The low levels of an electron and 5 charges in a centred square

Centre 1 (charge 10) is at (0,0,0); centres 2–5 (charge −1) are at height z = 0, 2 from the z axis, at azimuths 0°, 90°, 180° and 270°. They are held fixed. An electron in ℝ³, at distances r₁, …, r₅ from them, has H = −½Δ − 10/r₁ + 1/r₂ + 1/r₃ + 1/r₄ + 1/r₅ in atomic units. Which levels lie below −2.42, and in what order?

Bounds are rounded outwards (lower ones down, upper ones up). Gaps come from the printed bounds.

The point group D₄h makes the sites within {2–5} equivalent. Its 10 symmetry sectors are named here by a function that belongs to each, about the centroid, (s) being the invariant one and φ the azimuth; (x,y) and (xz) are 2-fold. The second level of (s) is called 2(s). One s orbital on each of the 5 sites spans 2×(s), (x,y) and (x²−y²), and the 15 p orbitals span (s), 3×(x,y), 2×(z), (xy), (xz), (x²−y²), (z(x²−y²)) and (sin 4φ).

Charge 10 alone has shells at −50, −25/2 and −50/9, and the others add 2.00 at its site. First-order perturbation theory within each shell is uncertified, and its states, described in brackets, needn't resemble the true ones. Matched to each sector's levels by rank, it puts 1(s) (1s) near −48.00, 1(z) (2p) near −10.53, 2(s) (2s) near −10.50, 1(x,y) (2p) near −10.49, 3(s) (mostly 3d) near −3.746, 2(z) (3p) near −3.735, 1(xz) (3d) near −3.623, 1(xy) (3d) near −3.525, 2(x,y) (3p) near −3.484, 4(s) (mostly 3s) near −3.445 and 1(x²−y²) (3d) near −3.411.

By Birman–Schwinger, the levels below −(2.2)²/2 are as many as the eigenvalues above 2.2 of Σ ZᵢPᵢₙ/n, where Zᵢ is site i's charge and Pᵢₙ projects on its shell n of Sturmians (hydrogen orbitals with exponent 2.2) in the inner product of −½Δ + 2.42. Past shell N, 0 ≤ 1/n ≤ 1/(N+1). The count is largest with 1/(N+1) for the charge 10 and 0 for the negative ones, and smallest the other way round. The larger count is finite once 10/(N+1) < 2.2, from N = 4 on. Interval arithmetic gives these numbers of levels in each sector, and of states in all:
N | (s) | (x,y) | (z) | (xy) | (xz) | (x²−y²) | others | states | time
2 | ≥2 | ≥1 | ≥1 | ≥0 | ≥0 | ≥0 | ≥0 | ≥5 | 8 ms
3 | ≥3 | ≥1 | ≥2 | ≥0 | ≥1 | ≥0 | ≥0 | ≥9 | 10 ms
4 | 4–5 | 2–3 | 2–4 | 1 | 1–2 | 1 | 0–2 | 14–23 | 20 ms
6 | 4 | 2 | 2 | 1 | 1 | 1 | 0 | 14 | 50 ms
So exactly 14 states, not counting spin, lie below −2.42.

Moving the exponent from 2.2 until a count changes encloses each level E.
level | N=4 (0.1 s) | N=8 (0.2 s) | N=13 (2.4 s) | functions | last gap/(−E)
1(s) | [−50.1, −42.3] | [−50.0, −45.6] | [−49.4, −47.0] | 336 | 5%
2(s) | [−12.4, −8.6] | [−10.9, −9.6] | [−10.81, −10.08] | 336 | 7%
3(s) | [−5.38, −3.04] | [−4.21, −3.55] | [−3.86, −3.66] | 336 | 5%
4(s) | [−4.53, −2.51] | [−3.82, −3.08] | [−3.59, −3.27] | 336 | 10%
1(x,y) | [−12.5, −8.7] | [−11.6, −10.0] | [−10.84, −10.35] | 567 | 5%
2(x,y) | [−4.62, −2.54] | [−3.91, −3.12] | [−3.78, −3.35] | 567 | 13%
1(z) | [−12.5, −8.8] | [−11.7, −10.0] | [−10.88, −10.39] | 271 | 5%
2(z) | [−4.91, −2.87] | [−4.13, −3.41] | [−4.00, −3.61] | 271 | 11%
1(xy) | [−4.95, −2.81] | [−4.09, −3.38] | [−3.66, −3.49] | 259 | 5%
1(xz) | [−5.19, −2.95] | [−4.17, −3.49] | [−3.75, −3.59] | 455 | 4%
1(x²−y²) | [−5.01, −2.61] | [−4.02, −3.26] | [−3.58, −3.39] | 308 | 6%
Of 47 pairs of levels in different sectors, these columns order 24, 24 and 28. N = 13 proves 1(s) < (1(z), 1(x,y), 2(s), not fully ordered) < (2(z), 3(s), 2(x,y), 1(xz), 1(xy), 4(s), 1(x²−y²), not fully ordered).

The counts are also what Lehmann's method needs. If (H−λ)(H+2.42) is negative on the span of m independent trial functions of a sector, the top m of its counted levels lie above λ. With Ritz's upper bounds, even-tempered s, p, d and f Gaussians of that symmetry give
1(s) in [−48.0022, −47.9999], 2(s) in [−10.5028, −10.5003], 3(s) in [−3.7643, −3.7558] and 4(s) in [−3.477, −3.465] (118 functions, 4.2 s);
1(x,y) in [−10.4862, −10.4850] and 2(x,y) in [−3.5148, −3.5099] (130 functions, 10 s);
1(z) in [−10.5313, −10.5300] and 2(z) in [−3.7533, −3.7469] (51 functions, 2.5 s);
1(xy) in [−3.540, −3.527] (41 functions, 2.2 s);
1(xz) in [−3.639, −3.627] (54 functions, 5.1 s);
1(x²−y²) in [−3.437, −3.426] (84 functions, 3.7 s).
Taking the better of each pair of bounds, 1(s) < 1(z) < 2(s) < 1(x,y) < 3(s) < 2(z) < 1(xz) < 1(xy) < 2(x,y) < 4(s) < 1(x²−y²).

The first excitation, to 1(z), costs between 37.4 and 37.5. Among the pairs of levels in different sectors that the first-order estimate orders, these bounds confirm 47 and reverse none.

With all lengths times 1.5, N = 13 gives 1(s) in [−50.0, −47.1], 1(z) in [−11.8, −10.9], 2(s) in [−11.39, −10.65], 1(x,y) in [−11.78, −10.88], 3(s) in [−4.52, −4.18], 2(z) in [−4.54, −4.06], 1(xz) in [−4.50, −4.17], 1(xy) in [−4.47, −4.13], 2(x,y) in [−4.46, −3.97], 4(s) in [−4.34, −3.93] and 1(x²−y²) in [−4.46, −4.11]. These enclosures don't show that any pair changes order.